Handy–Bessis bounds for the potential 2.4x² + 0.4x on −1 < x < 2

A particle is held in −1 < x < 2 by hard walls, where ψ = 0. It has H = ½p² + V, with V = 2.4x² + 0.4x and ħ = m = 1. Bound the lowest level, E₀.

Bounds, including derived ones, are rounded outwards (lower ones down, upper ones up). Widths and widening factors come from the printed numbers.

The lowest state has no node, so μₜ = ∫xᵗψ dx are the moments of a positive measure. For a test function h, (H − E)h = R with
  R = −0.5h″ + (2.4x² + 0.4x − E)h.
At E = E₀, ∫Rψ dx = −σ₋h(−1) − σ₊h(2), where σ₋ = 0.5|ψ′| at x = −1 and σ₊ = 0.5|ψ′| at x = 2. Taking h = xᵗ gives
  2.4μₜ₊₂ + 0.4μₜ₊₁ − Eμₜ − 0.5t(t − 1)μₜ₋₂ + σ₋·(−1)ᵗ + σ₊·2ᵗ = 0
With μ₀ = 1, in terms of E, μ₁, μ₂ and μ₃,
  σ₊ = (5E − 2μ₁ + 5Eμ₁ − 14μ₂ − 12μ₃)/15
  σ₋ = (10E − 4μ₁ − 5Eμ₁ − 22μ₂ + 12μ₃)/15
  μ₄ = (5 − 10E + 4μ₁ − 5Eμ₁ + 26μ₂ + 5Eμ₂ + 10μ₃)/12
  μ₅ = (−5 − 50E + 110μ₁ − 85Eμ₁ + 154μ₂ − 5Eμ₂ + 206μ₃ + 30Eμ₃)/72

Their Hankel matrix must be positive, also when weighted by 2 + x − x². For instance,
  μ₂μ₄ − μ₃² = (5μ₂ − 10Eμ₂ + 4μ₁μ₂ − 5Eμ₁μ₂ + 26μ₂² + 5Eμ₂² + 10μ₂μ₃ − 12μ₃²)/12 ≥ 0
Where that fails, some h has R > 0 and is not negative at a wall, which the integral above forbids at E₀. At E = 0.4,
  h = −x² + x + 2.2
  h″ = −2
  R = −2.4x⁴ + 2x³ + 6.08x² + 0.48x + 0.12
R is positive for −1 < x < 2, with minimum 0.11 at x ≈ −0.0403. As h > 0 too, the local energy E + R/h exceeds E, and E₀ > 0.4 (Barta).
At E = 1.26,
  h = −x⁸ + 100x⁷ − 340x⁶ − 160x⁵ + 1300x⁴ + 230x³ − 2680x² + 220x + 2120
  h″ = −56x⁶ + 4200x⁵ − 10200x⁴ − 3200x³ + 15600x² + 1380x − 5360
  R = −2.4x¹⁰ + 239.6x⁹ − 774.74x⁸ − 646x⁷ + 3512.4x⁶ − 826.4x⁵ − 2878x⁴ + 766.2x³ + 752.8x² − 119.2x + 8.8
R is positive for −1 < x < 2, with minimum 4.3 at x ≈ 0.0740. Also h > 0, so E₀ > 1.26.
At E = 1.7,
  h = x⁶ + 100x⁵ − 300x⁴ − 100x³ + 800x² − 60x − 550
  h″ = 30x⁴ + 2000x³ − 3600x² − 600x + 1600
  R = 2.4x⁸ + 240.4x⁷ − 681.7x⁶ − 530x⁵ + 2375x⁴ − 654x³ − 904x² + 182x + 135
R is positive for −1 < x < 2, with minimum 14 at x ≈ 0.664. Here h(−1) = 11 and h(2) = 194, and h changes sign at x ≈ −0.966 and 1.23. Kept only where h < 0, so that hR < 0, the test function is a trial state of energy below E, so E₀ < 1.7.
At E = 1.39,
  h = −x⁸ − 20x⁷ + 70x⁶ + 50x⁵ − 290x⁴ − 50x³ + 587x² − 45x − 430.4
  h″ = −56x⁶ − 840x⁵ + 2100x⁴ + 1000x³ − 3480x² − 300x + 1174
  R = −2.4x¹⁰ − 48.4x⁹ + 161.39x⁸ + 175.8x⁷ − 745.3x⁶ + 114.5x⁵ + 741.9x⁴ − 303.7x³ − 126.89x² + 40.39x + 11.256
R is positive for −1 < x < 2, with minimum 0.53 at x ≈ −0.261. Here h(−1) = 0.6 and h(2) = 51.6, and h changes sign at x ≈ 1.52 and just inside the wall, so E₀ < 1.39.
The table has the best bounds found as more moments are used, each with an exactly checked h. Diagonalization guides the search for E. The interval's width is relative to the first excitation energy, E₁ − E₀ ≈ 2.87.

moments up to | matrix size | E₀ | width | seconds
x² | 2 | ≥ −0.1 | — | 0.02
x⁴ | 3 | ≥ 0.4 | — | 0.03
x⁶ | 4 | [0.94, 2.7] | 0.61 | 0.04
x⁸ | 5 | [1.14, 1.57] | 0.15 | 0.04
x¹⁰ | 6 | [1.281, 1.368] | 0.030 | 0.05
x¹² | 7 | [1.316, 1.329] | 0.0045 | 0.05
x¹⁴ | 8 | [1.3227, 1.3240] | 4.5×10⁻⁴ | 0.05
x¹⁶ | 9 | [1.32318, 1.323280] | 3.5×10⁻⁵ | 0.06
x²⁰ | 11 | [1.32324015, 1.32324049] | 1.2×10⁻⁷ | 0.09

With moments up to x¹⁰: leaving out the matrix weighted by 2 + x − x² widens the interval to [0.98, 1.55], by a factor of 6.6.

Let E* be the lowest level for V = 1.2x² + 0.4x. With test functions h,
  R = −0.5h″ + (1.2x² + 0.4x − E)h
  1.2μₜ₊₂ + 0.4μₜ₊₁ − Eμₜ − 0.5t(t − 1)μₜ₋₂ + σ₋·(−1)ᵗ + σ₊·2ᵗ = 0
  σ₊ = (5E − 2μ₁ + 5Eμ₁ − 8μ₂ − 6μ₃)/15
  σ₋ = (10E − 4μ₁ − 5Eμ₁ − 10μ₂ + 6μ₃)/15
  μ₄ = (5 − 10E + 4μ₁ − 5Eμ₁ + 14μ₂ + 5Eμ₂ + 4μ₃)/6
At E = 0.94,
  h = −x⁶ − 2x⁵ + 13x⁴ + 10x³ − 57x² + 6x + 59.4
  h″ = −30x⁴ − 40x³ + 156x² + 60x − 114
  R = −1.2x⁸ − 2.8x⁷ + 15.74x⁶ + 19.08x⁵ − 61.62x⁴ − 5x³ + 49.26x² − 11.88x + 1.164
R is positive for −1 < x < 2, with minimum 0.42 at x ≈ 0.128. Also h > 0, so E* > 0.94.
At E = 1.3,
  h = x⁶ + 1000x⁵ − 3500x⁴ − 1000x³ + 11600x² − 2000x − 9900
  h″ = 30x⁴ + 20000x³ − 42000x² − 6000x + 23200
  R = 1.2x⁸ + 1200.4x⁷ − 3801.3x⁶ − 3900x⁵ + 18055x⁴ − 6460x³ − 6760x² + 1640x + 1270
R is positive for −1 < x < 2, with minimum 220 at x ≈ 0.704. Here h(−1) = 201 and h(2) = 564, and h changes sign at x ≈ −0.979 and 1.58, so E* < 1.3.
Moments up to x²⁰ put E* in [1.08335116, 1.08335120], and E* − E₀ in [−0.23988933, −0.23988895].